Quantum Max Cut on a triangulated polyhedron with 12 vertices, with weights

On 12 qubits, hᵢⱼ = (1 − SWAPᵢⱼ)/2 projects on a singlet. Bound the top eigenvalue λ of Σ w hᵢⱼ over the 30 edges:
w = 3 on 2–3, 10–12
w = 2 on 1–2, 1–4, 1–6, 2–6, 3–4, 3–7, 4–7, 4–9, 5–9, 5–11, 5–12, 6–7, 6–11, 8–9, 8–10, 8–11, 9–12, 10–11
w = 1 on 1–5, 2–4, 3–6, 4–5, 5–6, 7–8, 7–9, 7–11, 9–10, 11–12

Bounds are rounded outwards (lower ones down, upper ones up). Percentages come from the printed bounds, and the share of λ that the matching achieves is rounded down.

Any state's score bounds λ from below. A maximum cut, {1,3,7,9,11,12} | {2,4,5,6,8,10}, misses 2–4, 2–6, 3–7, 4–5, 5–6, 7–9, 7–11, 8–10, 9–12, 11–12, and scores 38/2 as a product state. Singlets on the matching 1–4, 2–3, 5–11, 6–7, 8–9, 10–12 leave 1/4 on the other edges, and score 14 + 38/4 = 23.5.

From above, a star of d edges has Σh ≤ (d+1)/2, so the positive parts of 2⟨h⟩ − 1 form a fractional matching. Its dual, yᵢ + yⱼ ≥ w with y = 3/2 on {2…6,8,10,12} and 1/2 on {1,7,9,11}, gives λ ≤ (52 + 14)/2 = 33.

Squares of Hermitian operators are nonnegative, and expand by h² = h and {hᵢⱼ, hᵢₖ} = (hᵢⱼ + hᵢₖ − hⱼₖ)/2. Images are under (1 8)(2 10)(3 12)(4 9)(5 7)(6 11).
  (6 − 2(h₁,₂ + h₁,₅) − 3(h₁,₄ + h₁,₆))² = 36 − 12(h₁,₂ + h₁,₅) − 16.5(h₁,₄ + h₁,₆) − 3(h₂,₄ + h₂,₆ + h₄,₅ + h₅,₆) − 2h₂,₅ − 4.5h₄,₆, weight 19, 2 images
  (7 − 3(h₁,₂ + h₂,₆) − 5h₂,₃ − h₂,₄)² = 49 − 19.5(h₁,₂ + h₂,₆) − 27.5h₂,₃ − 7.5(h₂,₄ + h₁,₃ + h₃,₆) − 1.5(h₁,₄ + h₄,₆) − 4.5h₁,₆ − 2.5h₃,₄, weight 11, 2 images
  (8 − 3h₁,₂ − 5h₂,₃ − h₂,₄ − 4h₂,₆)² = 64 − 24h₁,₂ − 35h₂,₃ − 9h₂,₄ − 30h₂,₆ − 7.5h₁,₃ − 1.5h₁,₄ − 6h₁,₆ − 2.5h₃,₄ − 10h₃,₆ − 2h₄,₆, weight 4, 2 images
  (6 − 4h₂,₃ − 2h₃,₄ − h₃,₆ − 3h₃,₇)² = 36 − 20h₂,₃ − 12h₃,₄ − 6.5h₃,₆ − 16.5h₃,₇ − 4h₂,₄ − 2h₂,₆ − 6h₂,₇ − h₄,₆ − 3h₄,₇ − 1.5h₆,₇, weight 7, 2 images
  (8 − 5h₂,₃ − 4(h₃,₄ + h₃,₇) − h₃,₆)² = 64 − 32.5h₂,₃ − 28(h₃,₄ + h₃,₇) − 8.5h₃,₆ − 10(h₂,₄ + h₂,₇) − 2.5h₂,₆ − 2(h₄,₆ + h₆,₇) − 8h₄,₇, weight 11, 2 images
  (9 − 4(h₁,₄ + h₄,₇ + h₄,₉) − 2(h₃,₄ + h₄,₅))² = 81 − 32(h₁,₄ + h₄,₇ + h₄,₉) − 18(h₃,₄ + h₄,₅) − 4(h₁,₃ + h₁,₅ + h₃,₇ + h₃,₉ + h₅,₇ + h₅,₉) − 8(h₁,₇ + h₁,₉ + h₇,₉) − 2h₃,₅, weight 9, 2 images
  (9 − (h₁,₅ + h₅,₆) − 4(h₅,₉ + h₅,₁₂) − 5h₅,₁₁)² = 81 − 10(h₁,₅ + h₅,₆ + h₉,₁₁ + h₁₁,₁₂) − 34(h₅,₉ + h₅,₁₂) − 40h₅,₁₁ − 0.5h₁,₆ − 2(h₁,₉ + h₁,₁₂ + h₆,₉ + h₆,₁₂) − 2.5(h₁,₁₁ + h₆,₁₁) − 8h₉,₁₂, weight 5, 2 images
  (7 − 3h₁,₆ − 2(h₂,₆ + h₆,₁₁) − 4h₆,₇)² = 49 − 21h₁,₆ − 15(h₂,₆ + h₆,₁₁) − 26h₆,₇ − 3(h₁,₂ + h₁,₁₁) − 6h₁,₇ − 4(h₂,₇ + h₇,₁₁) − 2h₂,₁₁, weight 8, 2 images
  (3 − 2(h₁,₂ + h₁,₆ + h₂,₆))² = 9 − 6(h₁,₂ + h₁,₆ + h₂,₆), weight 12, 2 images
  (3 − 2(h₄,₅ + h₄,₉ + h₅,₉))² = 9 − 6(h₄,₅ + h₄,₉ + h₅,₉), weight 4, 2 images
  (3 − 2(h₅,₆ + h₅,₁₁ + h₆,₁₁))² = 9 − 6(h₅,₆ + h₅,₁₁ + h₆,₁₁), weight 30, 2 images
The weighted sum is ≥ 0, with constant 2×19×36 + 2×11×49 + 2×4×64 + 2×7×36 + 2×11×64 + 2×9×81 + 2×5×81 + 2×8×49 + 2×12×9 + 2×4×9 + 2×30×9 = 8750. Dropping non-edges, each coefficient of −h should reach 314w:
  1–2, 8–10: 19×12 + 11×19.5 + 4×24 + 8×3 + 12×6 = 634.5
  1–4, 8–9: 19×16.5 + 11×1.5 + 4×1.5 + 9×32 = 624, short by 4 each
  1–5, 7–8: 19×12 + 9×4 + 5×10 = 314
  1–6, 8–11: 19×16.5 + 11×4.5 + 4×6 + 5×0.5 + 8×21 + 12×6 = 629.5
  2–3, 10–12: 11×27.5 + 4×35 + 7×20 + 11×32.5 = 940, short by 2 each
  2–4, 9–10: 19×3 + 11×7.5 + 4×9 + 7×4 + 11×10 = 313.5, short by 0.5 each
  2–6, 10–11: 19×3 + 11×19.5 + 4×30 + 7×2 + 11×2.5 + 8×15 + 12×6 = 625, short by 3 each
  3–4, 9–12: 11×2.5 + 4×2.5 + 7×12 + 11×28 + 9×18 + 5×8 = 631.5
  3–6, 11–12: 11×7.5 + 4×10 + 7×6.5 + 11×8.5 + 5×10 = 311.5, short by 2.5 each
  3–7, 5–12: 7×16.5 + 11×28 + 9×4 + 5×34 = 629.5
  4–5, 7–9: 19×3 + 9×18 + 9×8 + 4×6 = 315
  4–7, 5–9: 7×3 + 11×8 + 9×32 + 9×4 + 5×34 + 4×6 = 627, short by 1 each
  4–9: 2×9×32 + 2×4×6 = 624, short by 4
  5–6, 7–11: 19×3 + 5×10 + 8×4 + 30×6 = 319
  5–11, 6–7: 7×1.5 + 11×2 + 5×40 + 8×26 + 30×6 = 620.5, short by 7.5 each
  6–11: 2×5×2.5 + 2×8×15 + 2×30×6 = 625, short by 3
Since h ≤ 1, λ ≤ (8750 + 48)/314 < 28.0192.

Diagonalization certifies 26.4303 ≤ λ ≤ 26.4304. Measured from the lower end, the stars are 25% off and these squares 6.0%. At level k of a hierarchy, a semidefinite program finds the best sum of squares of degree-k polynomials in Paulis or swaps:
  Pauli level 1 (36 moments): λ ≤ 34.1882, 29% off
  swap level 1 (801 moments, 0.4 s): λ ≤ 26.6936, 1.0% off
  Pauli level 2 (801 moments, 0.9 s): λ ≤ 26.5367, 0.40% off

Uncertified ⟨h⟩ at swap level 1 (in brackets, the top eigenstate), for one edge of each symmetry class: 0.41 (0.38) on 1–2, 0.73 (0.75) on 1–4, 0.46 (0.40) on 1–5, 0.59 (0.61) on 1–6, 0.90 (0.92) on 2–3, 0.19 (0.21) on 2–4, 0.39 (0.36) on 2–6, 0.38 (0.34) on 3–4, 0.18 (0.20) on 3–6, 0.42 (0.40) on 3–7, 0.18 (0.17) on 4–5, 0.58 (0.60) on 4–7, 0.51 (0.47) on 4–9, 0.20 (0.20) on 5–6, 0.73 (0.77) on 5–11, 0.45 (0.39) on 6–11.

Total spin 6 scores 0. For each lower total spin S, the top eigenvalue, and its bound from swap level 1 with ⟨hS²⟩ = S(S+1)⟨h⟩ imposed:
  S = 5, irrep [11,1], dimension 12 − 1 = 11: 7.093; bound 7.393
  S = 4, irrep [10,2], dimension 66 − 12 = 54: 13.392; bound 13.963
  S = 3, irrep [9,3], dimension 220 − 66 = 154: 18.349; bound 19.133
  S = 2, irrep [8,4], dimension 495 − 220 = 275: 22.112; bound 23.018
  S = 1, irrep [7,5], dimension 792 − 495 = 297: 24.865; bound 25.557
  S = 0, irrep [6,6], dimension 924 − 792 = 132: 26.430; bound 26.691
Only S = 0 has a bound reaching λ.

By the printed squares alone, the matching achieves 23.5/28.0192 ≥ 83.8% of λ.